Bazley against Temple for masses 1.2, 1 and 20 and charges −3/4, −1 and 6

In the 3D continuum (ħ = 1), three particles with masses 1.2, 1 and 20 and charges −3/4, −1 and 6 have
H = 5p₁²/12 + p₂²/2 + p₃²/40 + 3/(4r₁₂) − 9/(2r₁₃) − 6/r₂₃.
E is the bottom of the spectrum at zero total momentum.

Final and intermediate bounds are rounded outwards (lower ones down, upper ones up), with the masses around a fixed centre rounded up. Gaps come from the printed bounds.

1. Bazley's projection. Dropping p₃²/40 leaves the masses 1.2 and 1 around a fixed centre. Without 3/(4r₁₂) the ground state is exp(−5.4r₁₃ − 6r₂₃), at −12.15 − 18 = −30.15, and the next level is 9.1125 higher. That alone gives E ≥ −30.15. The bare ground state has ⟨r₁₂⟩ = 3/10.8 + 3/12 − (3·5.4² + 7·5.4·6 + 3·6²)/(2·11.4³) ≤ 0.3853, so by Cauchy–Schwarz 3/(4r₁₂) is at least (3/4)/0.3853 times its projector. That lifts this one state and leaves the next level where it is.
E ≥ −30.15 + min((3/4)/0.3853, 9.1125) ≥ −28.204. It also shows that H's second level is at least −21.038.

2. Unscreened exponents. For ψ = exp(−5.09r₁₃ − 5.71r₂₃),
Hψ/ψ = −8567969/300000 − 23/(6000r₁₃) − 0.0045/r₂₃ + 3/(4r₁₂) − 1.453195·cos θ, with θ the angle at 3.
1/r₁₃ has mean and standard deviation 5.09, and 1/r₂₃ has 5.71; cos θ has mean 0 and variance 1/3. These are independent. Particle 2's cloud has the potential 1/r − (5.71 + 1/r)e^(−11.42r), and ⟨1/r₁₂²⟩ = ∫k dk/((1 + k²/103.6324)(1 + k²/130.4164))².
⟨1/r₁₂⟩ = 5.09·5.71·(5.09² + 3·5.09·5.71 + 5.71²)/10.8³ ≈ 3.361660
⟨1/r₁₂²⟩ = 2·29.0639²·58.5122/6.696² − 8·29.0639⁴·ln(5.71/5.09)/6.696³ ≈ 19.29934, so Var(1/r₁₂) ≈ 7.9986
⟨1/(r₁₂r₁₃)⟩ = 5.09²·5.71·16.51/10.8² ≈ 20.93974, so their covariance is about 3.8289
⟨1/(r₁₂r₂₃)⟩ = 5.71²·5.09·15.89/10.8² ≈ 22.60822, so their covariance is about 3.4131
⟨cos θ/r₁₂⟩ = 29.0639²/10.8³ ≈ 0.67056
H's mean is −8567969/300000 − (23/6000)·5.09 − 0.0045·5.71 + (3/4)·3.361660, between −26.084 and −26.083, so E ≤ −26.083. Its variance, about ((23/6000)·5.09)² + (0.0045·5.71)² + 1.453195²/3 + (9/16)·7.9986 − 0.00575·3.8289 − 0.00675·3.4131 − 2.1797925·0.67056, is at most 3.698.
Temple's inequality, mean − variance/(second level − mean), gives E ≥ −26.084 − 3.698/(26.083 − 21.038) ≥ −26.818.

3. Screened exponents. For ψ = exp(−4.8r₁₃ − 5.5r₂₃),
Hψ/ψ = −26.05725 − 0.26/r₁₃ − 0.225/r₂₃ + 3/(4r₁₂) − 1.32·cos θ.
1/r₁₃ has mean and standard deviation 4.8, and 1/r₂₃ has 5.5.
⟨1/r₁₂⟩ = 4.8·5.5·(4.8² + 3·4.8·5.5 + 5.5²)/10.3³ ≈ 3.20092
⟨1/r₁₂²⟩ = 2·26.4²·53.29/7.21² − 8·26.4⁴·ln(5.5/4.8)/7.21³ ≈ 17.5025, so Var(1/r₁₂) ≈ 7.2566
⟨1/(r₁₂r₁₃)⟩ = 4.8²·5.5·15.8/10.3² ≈ 18.8724, so their covariance is about 3.5080
⟨1/(r₁₂r₂₃)⟩ = 5.5²·4.8·15.1/10.3² ≈ 20.6666, so their covariance is about 3.0615
⟨cos θ/r₁₂⟩ = 26.4²/10.3³ ≈ 0.63782
H's mean is −26.05725 − 0.26·4.8 − 0.225·5.5 + (3/4)·3.20092, between −26.143 and −26.142, so E ≤ −26.142. Its variance, about (0.26·4.8)² + (0.225·5.5)² + 1.32²/3 + (9/16)·7.2566 − 0.39·3.5080 − 0.3375·3.0615 − 1.98·0.63782, is at most 4.088.
Temple's inequality gives E ≥ −26.143 − 4.088/(26.142 − 21.038) ≥ −26.944.

4. Retuned exponents, aimed at Temple's bound. For ψ = exp(−4.97r₁₃ − 5.64r₂₃),
Hψ/ψ = −1325261/48000 − 659/(6000r₁₃) − 0.078/r₂₃ + 3/(4r₁₂) − 1.40154·cos θ.
1/r₁₃ has mean and standard deviation 4.97, and 1/r₂₃ has 5.64.
⟨1/r₁₂⟩ = 4.97·5.64·(4.97² + 3·4.97·5.64 + 5.64²)/10.61³ ≈ 3.299770
⟨1/r₁₂²⟩ = 2·28.0308²·56.5105/7.1087² − 8·28.0308⁴·ln(5.64/4.97)/7.1087³ ≈ 18.59783, so Var(1/r₁₂) ≈ 7.7093
⟨1/(r₁₂r₁₃)⟩ = 4.97²·5.64·16.25/10.61² ≈ 20.11011, so their covariance is about 3.7103
⟨1/(r₁₂r₂₃)⟩ = 5.64²·4.97·15.58/10.61² ≈ 21.88020, so their covariance is about 3.2695
⟨cos θ/r₁₂⟩ = 28.0308²/10.61³ ≈ 0.65785
H's mean is −1325261/48000 − (659/6000)·4.97 − 0.078·5.64 + (3/4)·3.299770, between −26.121 and −26.120, so E ≤ −26.120. Its variance, about ((659/6000)·4.97)² + (0.078·5.64)² + 1.40154²/3 + (9/16)·7.7093 − 0.16475·3.7103 − 0.117·3.2695 − 2.10231·0.65785, is at most 3.106.
Temple's inequality gives E ≥ −26.121 − 3.106/(26.120 − 21.038) ≥ −26.733.

Result: −26.733 ≤ E ≤ −26.142. Relative to the trial state's total binding, 26.142, the gaps are 15.3% (no repulsion), 7.9% (Bazley), 2.6% (Temple, unscreened exponents), 3.1% (Temple, screened exponents) and 2.3% (Temple, retuned exponents). A large basis gives −26.165 (uncertified), 0.568 above the lower bound and 0.023 below the upper. By Eckart's inequality, the ground state's weight in exp(−4.8r₁₃ − 5.5r₂₃) is at least (26.142 − 21.038)/(26.733 − 21.038) ≥ 0.89.

Second case. Three particles with masses 1.2, 1 and 20 and charges −3/2, −1 and 6 have
H = 5p₁²/12 + p₂²/2 + p₃²/40 + 3/(2r₁₂) − 9/r₁₃ − 6/r₂₃.

1. Bazley's projection. Since p₃² = (p₁ + p₂)² = p₁²/2 − p₂² + 2((1/2)p₁ + p₂)², the kinetic energy is at least that of masses 1.17 and 1.06 around a fixed centre. Without 3/(2r₁₂) the ground state is exp(−10.53r₁₃ − 6.36r₂₃), at −47.385 − 19.08 = −66.465, and the next level is 14.31 higher. That alone gives E ≥ −66.465. The bare ground state has ⟨r₁₂⟩ = 3/21.06 + 3/12.72 − (3·10.53² + 7·10.53·6.36 + 3·6.36²)/(2·16.89³) ≤ 0.2826, so by Cauchy–Schwarz 3/(2r₁₂) is at least (3/2)/0.2826 times its projector.
E ≥ −66.465 + min((3/2)/0.2826, 14.31) ≥ −61.158. It also shows that H's second level is at least −52.155.

2. Unscreened exponents. For ψ = exp(−10.2r₁₃ − 5.71r₂₃),
Hψ/ψ = −63.0681525 + 0.01/r₁₃ − 0.0045/r₂₃ + 3/(2r₁₂) − 2.9121·cos θ, with θ the angle at 3.
1/r₁₃ has mean and standard deviation 10.2, and 1/r₂₃ has 5.71; cos θ has mean 0 and variance 1/3. These are independent. Particle 2's cloud has the potential 1/r − (5.71 + 1/r)e^(−11.42r), and ⟨1/r₁₂²⟩ = ∫k dk/((1 + k²/416.16)(1 + k²/130.4164))².
⟨1/r₁₂⟩ = 10.2·5.71·(10.2² + 3·10.2·5.71 + 5.71²)/15.91³ ≈ 4.503007
⟨1/r₁₂²⟩ = 2·58.242²·136.6441/71.4359² − 8·58.242⁴·ln(10.2/5.71)/71.4359³ ≈ 35.15971, so Var(1/r₁₂) ≈ 14.883
⟨1/(r₁₂r₁₃)⟩ = 10.2²·5.71·21.62/15.91² ≈ 50.74015, so their covariance is about 4.8095
⟨1/(r₁₂r₂₃)⟩ = 5.71²·10.2·26.11/15.91² ≈ 34.30354, so their covariance is about 8.5914
⟨cos θ/r₁₂⟩ = 58.242²/15.91³ ≈ 0.84229
H's mean is −63.0681525 + 0.01·10.2 − 0.0045·5.71 + (3/2)·4.503007, between −56.238 and −56.237, so E ≤ −56.237. Its variance, about (0.01·10.2)² + (0.0045·5.71)² + 2.9121²/3 + (9/4)·14.883 + 0.03·4.8095 − 0.0135·8.5914 − 8.7363·0.84229, is at most 29.00.
Temple's inequality, mean − variance/(second level − mean), gives E ≥ −56.238 − 29.00/(56.237 − 52.155) ≥ −63.343.

3. Screened exponents. For ψ = exp(−10r₁₃ − 5r₂₃),
Hψ/ψ = −1375/24 − 1/(6r₁₃) − 0.75/r₂₃ + 3/(2r₁₂) − 2.5·cos θ.
1/r₁₃ has mean and standard deviation 10, and 1/r₂₃ has 5.
⟨1/r₁₂⟩ = 10·5·(10² + 3·10·5 + 5²)/15³ ≈ 4.074074
⟨1/r₁₂²⟩ = 2·50²·125/75² − 8·50⁴·ln(10/5)/75³ ≈ 28.96033, so Var(1/r₁₂) ≈ 12.362
⟨1/(r₁₂r₁₃)⟩ = 10²·5·20/15² ≈ 44.44444, so their covariance is about 3.7037
⟨1/(r₁₂r₂₃)⟩ = 5²·10·25/15² ≈ 27.77778, so their covariance is about 7.4074
⟨cos θ/r₁₂⟩ = 50²/15³ ≈ 0.74074
H's mean is −1375/24 − (1/6)·10 − 0.75·5 + (3/2)·4.074074, between −56.598 and −56.597, so E ≤ −56.597. Its variance, about ((1/6)·10)² + (0.75·5)² + 2.5²/3 + (9/4)·12.362 − 0.5·3.7037 − 2.25·7.4074 − 7.5·0.74074, is at most 22.67.
Temple's inequality gives E ≥ −56.598 − 22.67/(56.597 − 52.155) ≥ −61.702.

4. Retuned exponents, aimed at Temple's bound. For ψ = exp(−10.1r₁₃ − 5.2r₂₃),
Hψ/ψ = −142201/2400 − 47/(600r₁₃) − 0.54/r₂₃ + 3/(2r₁₂) − 2.626·cos θ.
1/r₁₃ has mean and standard deviation 10.1, and 1/r₂₃ has 5.2.
⟨1/r₁₂⟩ = 10.1·5.2·(10.1² + 3·10.1·5.2 + 5.2²)/15.3³ ≈ 4.20283
⟨1/r₁₂²⟩ = 2·52.52²·129.05/74.97² − 8·52.52⁴·ln(10.1/5.2)/74.97³ ≈ 30.7677, so Var(1/r₁₂) ≈ 13.104
⟨1/(r₁₂r₁₃)⟩ = 10.1²·5.2·20.5/15.3² ≈ 46.4534, so their covariance is about 4.0048
⟨1/(r₁₂r₂₃)⟩ = 5.2²·10.1·25.4/15.3² ≈ 29.6332, so their covariance is about 7.7785
⟨cos θ/r₁₂⟩ = 52.52²/15.3³ ≈ 0.77015
H's mean is −142201/2400 − (47/600)·10.1 − 0.54·5.2 + (3/2)·4.20283, between −56.546 and −56.545, so E ≤ −56.545. Its variance, about ((47/600)·10.1)² + (0.54·5.2)² + 2.626²/3 + (9/4)·13.104 − 0.235·4.0048 − 1.62·7.7785 − 7.878·0.77015, is at most 20.69.
Temple's inequality gives E ≥ −56.546 − 20.69/(56.545 − 52.155) ≥ −61.259.

Result: −61.158 ≤ E ≤ −56.597. Relative to the trial state's total binding, 56.597, the gaps are 17.4% (no repulsion), 8.1% (Bazley), 11.9% (Temple, unscreened exponents), 9.0% (Temple, screened exponents) and 8.2% (Temple, retuned exponents). A large basis gives −56.676 (uncertified). By Eckart's inequality, the ground state's weight in exp(−10r₁₃ − 5r₂₃) is at least (56.597 − 52.155)/(61.158 − 52.155) ≥ 0.49.